Forces and potentials from energy bounds for ¹A′ and ³A′ in BeLiHe⁷⁺ (isosceles triangle with apex angle 120°, R = 0.8 bohr)

Two electrons move in the continuum around fixed nuclei: Be and Li are each a distance R from He, at an angle of 120°, where R = 0.8. In atomic units Ĥ = h₁ + h₂ + 1/r₁₂, with h = −∇²/2 − 4/r_Be − 2/r_He − 3/r_Li. Energies omit the nuclear repulsion, 6/0.8 + 8/0.8 + 12/1.386 ≈ 26.16. The point group is Cs, with Be at (0.62, 0, 0), He at (−0.12, −0.30, 0) and Li at (−0.75, 0.20, 0). In each of the sectors ¹A′ (totally symmetric) and ³A′, the levels are E₀ ≤ E₁ ≤ …, with each multiplet counted once. What does an enclosure of E₀ prove about the exact state?

Bounds are rounded outwards (lower ones and ρ down, upper ones up), and the factor 2λ + 2c − s is rounded up. Relative widths come from the printed numbers.

Certified lower bounds on the levels of h include −12.961 (1a′), −10.310 (2a′), −7.475 (3a′) and −5.894 (4a′). Their sums bound the levels of Ĥ, as the repulsion is positive. Bazley's projection, 1/r₁₂ ≥ (Q r₁₂ Q)⁻¹ with Q spanned by the pairs of 41 orbitals, restores part of it:

sector | some low configurations without repulsion | Bazley's E₀ ≥ | Bazley's E₁ ≥
¹A′ | (1a′)² −25.922, 1a′ 2a′ −23.271, (2a′)² −20.620 | −24.016 | −22.006
³A′ | 1a′ 2a′ −23.271, 1a′ 3a′ −20.436, 1a′ 4a′ −18.855 | −22.381 | −19.427

A normalized ψ of K correlated Gaussians has λ = ⟨Ĥ⟩ and r = (Ĥ − λ)ψ. Even with half its kinetic energy, h is certified to stay above −23. So with T the electrons' kinetic energy and any s > 0, Ĥ + c ≥ (T + s)/2 for c = 46 + s/2. Given ρ ≤ E₁ and μ ≥ ⟨r|(Ĥ + c)⁻¹|r⟩, the weighted Temple inequality bounds λ − E₀ by ε = μ(ρ + c)/(ρ − λ). Where Bazley's bound on E₀ is closer, ε is the distance to that. The part χ of ψ orthogonal to the exact state lies above ρ and has ⟨χ|Ĥ − E₀|χ⟩ ≤ ε, so ‖χ‖² ≤ b = ε/(ρ − λ) and ⟨χ|T|χ⟩ ≤ τ = 2ε + (2λ + 2c − s)b. By hydrogen's inequality ⟨χ|1/r|χ⟩ ≤ ‖χ‖‖∇χ‖, its 1/r₁₂ is at most √(bτ), and its Σ1/r over both electrons twice that. For an operator A ≥ 0, √⟨A⟩ obeys the triangle inequality, so the exact mean lies between the two values (√⟨ψ|A|ψ⟩ ± √⟨χ|A|χ⟩)², once the larger is divided by 1 − b. Each step is rounded outwards, with μ covering the rounding of λ, and each ± has one more unit in its last digit for the rounding of the root before it.

¹A′ has ρ = −22.006, s = 10 and c = 51. Some smaller bases give:

K | λ | μ | ε | b | τ | √(T in ψ) ± √τ | exact T
32 | −23.855 | 0.0149 | 0.161 | 0.0871 | 4.18 | 3.48 ± 2.06 | [2, 34]
64 | −23.8607 | 0.00209 | 0.0327 | 0.0177 | 0.850 | 3.481 ± 0.923 | [6, 20]
128 | −23.86148 | 0.000235 | 0.00368 | 0.00199 | 0.0955 | 3.481 ± 0.311 | [10.0, 14.5]

At K = 256 (41 s), λ = −23.861567 and μ = 2.36×10⁻⁵. Rounding up, ε = 0.000369, b = 0.000369/1.855567 = 0.000199, τ = 2·0.000369 + 44.28·0.000199 = 0.00955 and √(bτ) = 0.00138.

A | mean in ψ | its root ± √(bound in χ) | exact mean | relative width
T | 12.11840 | 3.4811 ± 0.0979 | [11.4, 12.9] | 12%
1/r₁₂ | 1.79375 | 1.3393 ± 0.0373 | [1.69, 1.90] | 12%
Σ1/r_Be | 6.30248 | 2.5105 ± 0.0527 | [6.04, 6.58] | 8.6%
Σ1/r_He | 3.26564 | 1.8071 ± 0.0527 | [3.07, 3.46] | 12%
Σ1/r_Li | 2.01084 | 1.4180 ± 0.0527 | [1.86, 2.17] | 15%

³A′ has ρ = −19.427, s = 10 and c = 51. Some smaller bases give:

K | λ | μ | ε | b | τ | √(T in ψ) ± √τ | exact T
32 | −22.336 | 0.0123 | 0.045 | 0.0155 | 0.824 | 3.604 ± 0.909 | [7, 21]
64 | −22.3408 | 0.00172 | 0.0187 | 0.00642 | 0.342 | 3.605 ± 0.586 | [9.1, 17.7]
128 | −22.34145 | 0.000209 | 0.00227 | 0.000779 | 0.0415 | 3.605 ± 0.205 | [11.5, 14.6]

At K = 256 (41 s), λ = −22.341525 and μ = 2.46×10⁻⁵. Rounding up, ε = 0.000267, b = 0.000267/2.914525 = 9.17×10⁻⁵, τ = 2·0.000267 + 47.32·9.17×10⁻⁵ = 0.00488 and √(bτ) = 0.000669.

A | mean in ψ | its root ± √(bound in χ) | exact mean | relative width
T | 12.99311 | 3.6046 ± 0.0700 | [12.4, 13.6] | 9.2%
1/r₁₂ | 0.87483 | 0.9353 ± 0.0260 | [0.826, 0.925] | 11%
Σ1/r_Be | 4.87765 | 2.2085 ± 0.0367 | [4.71, 5.05] | 7.0%
Σ1/r_He | 3.10949 | 1.7634 ± 0.0367 | [2.98, 3.25] | 8.7%
Σ1/r_Li | 3.49330 | 1.8690 ± 0.0367 | [3.35, 3.64] | 8.3%

The total energy E is E₀ ∈ [λ − ε, λ] plus the centres' own [26.1602, 26.1603]. The virial theorem gives the force on a uniform stretch, −R dE/dR = E + ⟨T⟩:

state | E | E + ⟨T⟩ | dE/dR | the frame tends to
¹A′ | [2.2982, 2.2988] | [13.6982, 15.1988] | [−19.0, −17.1] | expand
³A′ | [3.8184, 3.8188] | [16.2184, 17.4188] | [−21.8, −20.2] | expand

The exact means are ordered (with overlapping ones in braces) as follows.
T: {¹A′, ³A′}
1/r₁₂: ³A′ < ¹A′
Σ1/r_Be: ³A′ < ¹A′
Σ1/r_He: {³A′, ¹A′}
Σ1/r_Li: ¹A′ < ³A′